The first gap of the optical superlattice 2.5 cos 2x + 2 cos 4x

An atom on the infinite line has H = −d²/dx² + V with V = 2.5 cos 2x + 2 cos 4x, of period π, in recoil units. Bound the gap between bands 1 and 2.

Bounds are rounded outwards (lower ones down, upper ones up). Percentages, and bounds on the gap for this V, come from the printed numbers.

V is even, so by Floquet theory gap n lies between the levels aₙ and bₙ that grow out of cos nx and sin nx. Here they are a₁ and b₁, of antiperiod π. Subdividing the period proves V ≥ v = −2.4, against −4.5 from the amplitudes alone.

a₁ is the lowest level among cos x, cos 3x, cos 5x, …, where
V cos x = 1.25 cos x + 2.25 cos 3x + cos 5x
V cos 3x = 2.25 cos x + 1.25 cos 5x + cos 7x
V cos 5x = cos x + 1.25 cos 3x + 1.25 cos 7x + cos 9x
Twice the mean of f(H − E)g, for f and g up to cos 5x, is the matrix

  [2.25 − E, 2.25, 1]
  [2.25, 9 − E, 1.25]
  [1, 1.25, 25 − E]

At E = 1.554 its pivots in Gaussian elimination (exact in sign) are 0.696, 0.172 and −0.808. As one is negative, min–max gives a₁ < 1.554. On the omitted waves H − E ≥ q² + v − E, where q ≥ 7 is the wave number. So the Schur complement is at least the matrix minus Σ uuᵀ/(q² + v − E), with u each wave's column of couplings. For the lower bound take E = 1.551:

omitted | u | denominator
cos 7x | (0, 1, 1.25) | 49 − 2.4 − 1.551 = 45.049
cos 9x | (0, 0, 1) | 81 − 2.4 − 1.551 = 77.049

The entries that change are
(2, 2): 7.449 − 1/45.049 ≈ 7.4268
(2, 3): 1.25 − 1.25/45.049 ≈ 1.2223
(3, 3): 23.449 − 1.5625/45.049 − 1/77.049 ≈ 23.4013

The pivots become 0.699, 0.184 and 0.342. As none is negative, a₁ ≥ 1.551.

b₁ is the lowest level among sin x, sin 3x, sin 5x, …, where
V sin x = −1.25 sin x + 0.25 sin 3x + sin 5x
V sin 3x = 0.25 sin x + 1.25 sin 5x + sin 7x
V sin 5x = sin x + 1.25 sin 3x + 1.25 sin 7x + sin 9x
Up to sin 5x the matrix is

  [−0.25 − E, 0.25, 1]
  [0.25, 9 − E, 1.25]
  [1, 1.25, 25 − E]

At E = −0.293 its pivots are 0.0430, 7.84 and −0.620. As one is negative, b₁ < −0.293. For the lower bound take E = −0.295:

omitted | u | denominator
sin 7x | (0, 1, 1.25) | 49 − 2.4 + 0.295 = 46.895
sin 9x | (0, 0, 1) | 81 − 2.4 + 0.295 = 78.895

The entries that change are
(2, 2): 9.295 − 1/46.895 ≈ 9.2737
(2, 3): 1.25 − 1.25/46.895 ≈ 1.2233
(3, 3): 25.295 − 1.5625/46.895 − 1/78.895 ≈ 25.2490

The pivots become 0.0450, 7.88 and 0.646. As none is negative, b₁ ≥ −0.295.

So 1.844 ≤ a₁ − b₁ ≤ 1.849. With other numbers of waves in each sector:

waves | b₁ | a₁ | uncertainty/gap | time
1 | [−0.303, −0.249] | [1.25, 2.26] | 58% | 2 ms
2 | [−0.298, −0.256] | [1.549, 1.569] | 3.4% | 2 ms
3 | [−0.29402, −0.29389] | [1.5512, 1.5535] | 0.13% | 2 ms
4 | [−0.294010, −0.293992] | [1.5513524, 1.5513569] | 0.0012% | 2 ms
5 | [−0.29400874, −0.29400870] | [1.55135256, 1.55135298] | 2.5×10⁻⁵% | 2 ms

The gap therefore lies in [1.84536126, 1.84536172]. Against a₁ ≈ 1.5513526 (from a more precise calculation), the upper bound from three waves, 1.5534857, is 0.0021331 too high and the lower one, 1.5512342, is 0.0001184 too low. Using the smallest denominator throughout would leave it 0.0001246 too low. Aronszajn's projection of V − v on the same waves leaves it 0.0000577 too low.

A band's Wannier function is centred on x = 0 if its two edges have the same parity, and on π/2 otherwise (Kohn, Zak). Certified with up to 24 waves, and rounded outwards:

band | bottom | top | centre
1 | a₀ ≥ −0.63 | b₁ ≤ −0.29 | π/2
2 | a₁ ≥ 1.55 | b₂ ≤ 2.86 | π/2
3 | a₂ ≥ 5.30 | b₃ ≤ 8.89 | π/2

Changing one amplitude:

amplitude of cos 4x | a₁ − b₁
−2 | [3.02, 3.03]
0 | [2.44, 2.45]
1 | [2.13, 2.14]
2 | [1.84, 1.85]
4 | [1.32, 1.33]
6 | [0.933, 0.934]